Density-matrix bounds for KCH₃ as its C–H bonds stretch, (6e, 6o)

The model geometry is C3v, with these bond lengths in Å: K–C 2.69; each C–H 1.10. Angle: H1–C–H2 107°. From there C–H1, C–H2 and C–H3 are set to r = 1.1, 1.3, 1.6, 1.9, 2.2 and 2.8 Å, the pieces moving rigidly. At each point H is the Coulomb Hamiltonian of 6 electrons in the 6 natural orbitals of a ¹A′ CASSCF/def2-SVP solution, with 11 inner orbitals (9 a′, 2 a″) kept full. This finite model is defined by its integrals in double precision, and its lower bounds say nothing about the continuum.

Orbitals at 1.1 Å (Cs labels; main atomic weights):
1 (a′): σ(C–H); H 1s 45%, C 2p 30%
2 (a′): σ(C–H1); C 2p 52%, H1 1s 32%
3 (a″): σ(C–H2, C–H3); C 2p 52%, H2/H3 1s 47%
4 (a′): σ*(C–H); H 1s 48%, C 2s 33%
5 (a′): σ*(C–H1); C 2p 39%, H1 1s 31%, non-valence 14%
6 (a″): σ*(C–H2, C–H3); H2/H3 1s 46%, C 2p 39%, non-valence 14%

E(r) is H's lowest singlet eigenvalue, in millihartree (mEh) from −638.604 hartree. The correlation energy will mean its depth below the restricted Hartree–Fock solution of H that is reached from Φ, the closed-shell determinant of these orbitals with most weight in that state. How do the lower bounds hold up along this path, and do MP2 or coupled cluster fall below them?

Energy bounds are rounded outwards (lower ones down, upper ones up), and MP2, CCSD and CCSD(T) energies towards E. The bounds' gaps, and the percentages that follow, come from the printed numbers.

⟨H⟩ is linear in the one- and two-electron density matrices (the moments), so its minimum under conditions that every state obeys is a lower bound, here certified in interval arithmetic. The minimizing moments are called the optimum. With annihilators a, occupations n = a†a and their total N, ⟨B†B⟩ ≥ 0 for any linear combination B of monomials aa (D), a†a† (Q) or a†a (G). For aaa (T1) or a†aa (T2), the three-electron terms cancel in ⟨B†B + BB†⟩ ≥ 0. The moments are spin-invariant, and obey the sum rules ⟨X(N − 6)⟩ = ⟨XS_z⟩ = 0 for X = 1 or a†a.

Full CI gives the trial state Ψ (¹A′), which is numerically exact, so the gaps below are the lower bounds' own slack.
r | natural occupations | weight of Φ | correlation energy | E ≤
1.1 Å | 1.98 1.98 1.98 0.02 0.02 0.02 | 0.97 | 55.7 | −55.350
1.3 Å | 1.97 1.96 1.96 0.04 0.03 0.03 | 0.95 | 72.2 | −19.425
1.6 Å | 1.92 1.92 1.92 0.10 0.07 0.07 | 0.88 | 107 | 98.820
1.9 Å | 1.83 1.83 1.80 0.22 0.16 0.16 | 0.75 | 156 | 197.751
2.2 Å | 1.71 1.71 1.63 0.38 0.28 0.28 | 0.59 | 218 | 262.151
2.8 Å | 1.38 1.38 1.24 0.76 0.61 0.61 | 0.25 | 368 | 317.981

Lower bounds, with each gap as a share of the correlation energy:
r | DQ | DQG | DQG+T1 | DQG+T1+T2
1.1 Å | −228.4 (311%) | −58.44 (5.5%) | −55.944 (1.1%) | −55.438 (0.16%)
1.3 Å | −212.5 (267%) | −23.80 (6.1%) | −20.413 (1.4%) | −19.571 (0.20%)
1.6 Å | −139 (222%) | 92.99 (5.4%) | 96.847 (1.8%) | 98.482 (0.32%)
1.9 Å | −109 (197%) | 189.42 (5.3%) | 194.50 (2.1%) | 197.013 (0.47%)
2.2 Å | −141 (185%) | 250.65 (5.3%) | 257.06 (2.3%) | 261.032 (0.51%)
2.8 Å | −271 (160%) | 308.16 (2.7%) | 315.44 (0.69%) | 317.350 (0.17%)
mean seconds | 0.07 | 0.1 | 0.3 | 0.9

Next is the DQG optimum, uncertified. An eigenvalue is the least value of a condition's mean square over B with coefficients of norm 1 (– if above −10⁻⁵).
r | DQG gap | largest difference from Ψ's occupations | T1 eigenvalue | T2 eigenvalue | gap closed by T1
1.1 Å | 3.09 | 0.0025 | −0.0028 | −0.0036 | 81%
1.3 Å | 4.375 | 0.0054 | −0.0057 | −0.0067 | 77%
1.6 Å | 5.83 | 0.012 | −0.014 | −0.016 | 66%
1.9 Å | 8.331 | 0.032 | −0.026 | −0.036 | 61%
2.2 Å | 11.501 | 0.040 | −0.036 | −0.055 | 56%
2.8 Å | 9.821 | 0.052 | −0.069 | −0.12 | 74%

At 1.1 Å, Ψ has the leading weights |222000⟩ 0.971, |112110⟩ 0.0052, |121101⟩ 0.0052 (digits are occupations of that point's natural orbitals, in order). The DQG optimum violates T1, for example on orbitals 1 [σ(C–H)], 4 [σ*(C–H)] and 5 [σ*(C–H1)]. Take B₁ = a₅↓a₅↑a₁↑ and B₂ = a₄↓a₄↑a₁↑ (braces are anticommutators).
rounded mean of | Ψ | DQG
{B₁†, B₁} = n₁↑n₅↑n₅↓ + (1−n₁↑)(1−n₅↑)(1−n₅↓) = 1 − n₁↑ − n₅↑ − n₅↓ + n₁↑n₅↑ + n₁↑n₅↓ + n₅↑n₅↓ | 0.0101 | 0.0109
{B₂†, B₂} = n₁↑n₄↑n₄↓ + (1−n₁↑)(1−n₄↑)(1−n₄↓) | 0.0023 | −0.0002
{B₁†, B₂} = [n₁↑ + (1−n₁↑)]a†₅↑a†₅↓a₄↓a₄↑ = a†₅↑a†₅↓a₄↓a₄↑ | 0.0030 | 0.0031
The last column's −0.0002 for B₂ is already impossible, and the cross term makes it worse. For B = B₁ − 3B₂, ⟨B†B + BB†⟩ = 0.0109 − 9×0.0002 − 6×0.0031 = −0.0095, against 0.0128 in Ψ. Alone, this 2×2 block gains next to nothing.

That optimum also violates T2, for example on orbitals 2 [σ(C–H1)], 4 [σ*(C–H)] and 5 [σ*(C–H1)]. Take B₁ = a†₅↓a₄↑a₂↑ and B₂ = a†₄↓a₅↑a₂↑.
rounded mean of | Ψ | DQG
{B₁†, B₁} = n₂↑n₄↑(1−n₅↓) + (1−n₂↑)(1−n₄↑)n₅↓ = n₅↓ + n₂↑n₄↑ − n₂↑n₅↓ − n₄↑n₅↓ | 0.0108 | 0.0104
{B₂†, B₂} = n₂↑(1−n₄↓)n₅↑ + (1−n₂↑)n₄↓(1−n₅↑) | 0.0018 | 0.0004
{B₁†, B₂} = −[n₂↑ + (1−n₂↑)]a†₄↑a†₄↓a₅↓a₅↑ = −a†₄↑a†₄↓a₅↓a₅↑ | −0.0030 | −0.0031
In the last column the cross term's size exceeds the Cauchy–Schwarz limit √(0.0104×0.0004) = 0.0020. For B = B₁ + 3B₂, ⟨B†B + BB†⟩ = 0.0104 + 9×0.0004 − 6×0.0031 = −0.0046, against 0.0090 in Ψ. Alone, this 2×2 block gains next to nothing.

At 2.2 Å, where the DQG gap is largest in mEh, Ψ has the leading weights |222000⟩ 0.587, |121110⟩ 0.069, |211101⟩ 0.069. The DQG optimum violates T2, for example on orbitals 2 [σ(C–H2, C–H3)], 4 [σ*(C–H)], 5 [σ*(C–H1)] and 6 [σ*(C–H2, C–H3)]. Take B₁ = a†₆↓a₄↑a₂↑, B₂ = a†₅↓a₆↑a₂↑ and B₃ = a†₄↓a₆↑a₂↑.
rounded mean of | Ψ | DQG
{B₁†, B₁} = n₂↑n₄↑(1−n₆↓) + (1−n₂↑)(1−n₄↑)n₆↓ = n₆↓ + n₂↑n₄↑ − n₂↑n₆↓ − n₄↑n₆↓ | 0.169 | 0.183
{B₂†, B₂} = n₂↑(1−n₅↓)n₆↑ + (1−n₂↑)n₅↓(1−n₆↑) | 0.039 | 0.023
{B₃†, B₃} = n₂↑(1−n₄↓)n₆↑ + (1−n₂↑)n₄↓(1−n₆↑) | 0.031 | 0.005
{B₁†, B₂} = −[n₂↑ + (1−n₂↑)]a†₄↑a†₅↓a₆↓a₆↑ = −a†₄↑a†₅↓a₆↓a₆↑ | −0.022 | −0.028
{B₁†, B₃} = −[n₂↑ + (1−n₂↑)]a†₄↑a†₄↓a₆↓a₆↑ = −a†₄↑a†₄↓a₆↓a₆↑ | −0.035 | −0.041
{B₂†, B₃} = −[n₂↑n₆↑ − (1−n₂↑)(1−n₆↑)]a†₄↓a₅↓ = (1 − n₂↑ − n₆↑)a†₄↓a₅↓ | −0.006 | −0.014
For B = B₁ + 2B₂ + 3B₃, the last column gives ⟨B†B + BB†⟩ = 0.183 + 4×0.023 + 9×0.005 − 4×0.028 − 6×0.041 − 12×0.014 = −0.206, against 0.234 in Ψ. Alone, this 3×3 block gives E ≥ 250.82, closing 1.5% of the gap.

That optimum also violates T1, for example on orbitals 1 [σ(C–H1)], 4 [σ*(C–H)] and 5 [σ*(C–H1)]. Take B₁ = a₄↓a₄↑a₁↑ and B₂ = a₅↓a₅↑a₁↑.
rounded mean of | Ψ | DQG
{B₁†, B₁} = n₁↑n₄↑n₄↓ + (1−n₁↑)(1−n₄↑)(1−n₄↓) = 1 − n₁↑ − n₄↑ − n₄↓ + n₁↑n₄↑ + n₁↑n₄↓ + n₄↑n₄↓ | 0.138 | 0.149
{B₂†, B₂} = n₁↑n₅↑n₅↓ + (1−n₁↑)(1−n₅↑)(1−n₅↓) | 0.022 | −0.001
{B₁†, B₂} = [n₁↑ + (1−n₁↑)]a†₄↑a†₄↓a₅↓a₅↑ = a†₄↑a†₄↓a₅↓a₅↑ | 0.035 | 0.041
The last column's −0.001 for B₂ is already impossible, and the cross term makes it worse. For B = B₁ − 3B₂, ⟨B†B + BB†⟩ = 0.149 − 9×0.001 − 6×0.041 = −0.106, against 0.126 in Ψ. Alone, this 2×2 block gives E ≥ 250.78, closing 1.1% of the gap.

At 2.8 Å, Ψ has the leading weights |222000⟩ 0.248, |121110⟩ 0.108, |211101⟩ 0.108. The DQG optimum violates T1, for example on orbitals 1 [σ(C–H1)], 2 [σ(C–H2, C–H3)], 3 [σ(C–H)], 5 [σ*(C–H1)] and 6 [σ*(C–H2, C–H3)]. Take B₁ = a₆↑a₃↑a₂↑ and B₂ = a₅↑a₃↑a₁↑.
rounded mean of | Ψ | DQG
{B₁†, B₁} = n₂↑n₃↑n₆↑ + (1−n₂↑)(1−n₃↑)(1−n₆↑) = 1 − n₂↑ − n₃↑ − n₆↑ + n₂↑n₃↑ + n₂↑n₆↑ + n₃↑n₆↑ | 0.036 | 0.011
{B₂†, B₂} = n₁↑n₃↑n₅↑ + (1−n₁↑)(1−n₃↑)(1−n₅↑) | 0.036 | 0.011
{B₁†, B₂} = [n₃↑ + (1−n₃↑)]a†₂↑a†₆↑a₅↑a₁↑ = a†₂↑a†₆↑a₅↑a₁↑ | −0.010 | −0.024
In the last column the cross term's size exceeds the Cauchy–Schwarz limit √(0.011×0.011) = 0.011. For B = B₁ + B₂, ⟨B†B + BB†⟩ = 0.011 + 0.011 − 2×0.024 = −0.026, against 0.052 in Ψ. Alone, this 2×2 block gives E ≥ 308.18, closing 0.2% of the gap.

MP2, CCSD (iterated from the CISD amplitudes) and CCSD(T) are floating-point values for the same H, on the restricted Hartree–Fock solution that Φ relaxes to. A value below a lower bound is marked with the first rung that shows it. Unmarked values lie above E.
r | HOMO–LUMO gap (hartree) | MP2 | CCSD | CCSD(T)
1.1 Å | 1.16 | −42.1 | −55.14 | −55.273
1.3 Å | 0.91 | 1.5 | −19.02 | −19.304
1.6 Å | 0.63 | 137.3 | 99.57 | 98.941
1.9 Å | 0.46 | 261.0 | 197.99 | 196.86 < DQG+T1+T2
2.2 Å | 0.36 | 352.6 | 256.3 < DQG+T1 | 254.3 < DQG+T1
2.8 Å | 0.21 | 477.5 | 220.4 < DQG | 103.7 < DQG
CCSD(T) is below this H's exact energy at 1.9 Å, 2.2 Å and 2.8 Å, at 2.8 Å by at least 317.350 − 103.7 = 213.65 mEh (58% of the correlation energy). CCSD is below this H's exact energy at 2.2 Å and 2.8 Å, at 2.8 Å by at least 317.350 − 220.4 = 96.95 mEh (26% of the correlation energy).

One point's lower bound and another's upper bound enclose E(2.8 Å) − E(1.1 Å), which the trial energies put at 373.331.
conditions | at least | at most | width over that
DQG | 308.16 − (−55.350) = 363.51 | 317.981 − (−58.44) = 376.421 | 3.5%
DQG+T1 | 315.44 − (−55.350) = 370.79 | 317.981 − (−55.944) = 373.925 | 0.84%
DQG+T1+T2 | 317.350 − (−55.350) = 372.7 | 317.981 − (−55.438) = 373.419 | 0.19%
DQG proves that 1.1 Å is the lowest of these points in this orbital space, whereas DQ cannot rule out 1.3 Å, 1.6 Å, 1.9 Å, 2.2 Å or 2.8 Å.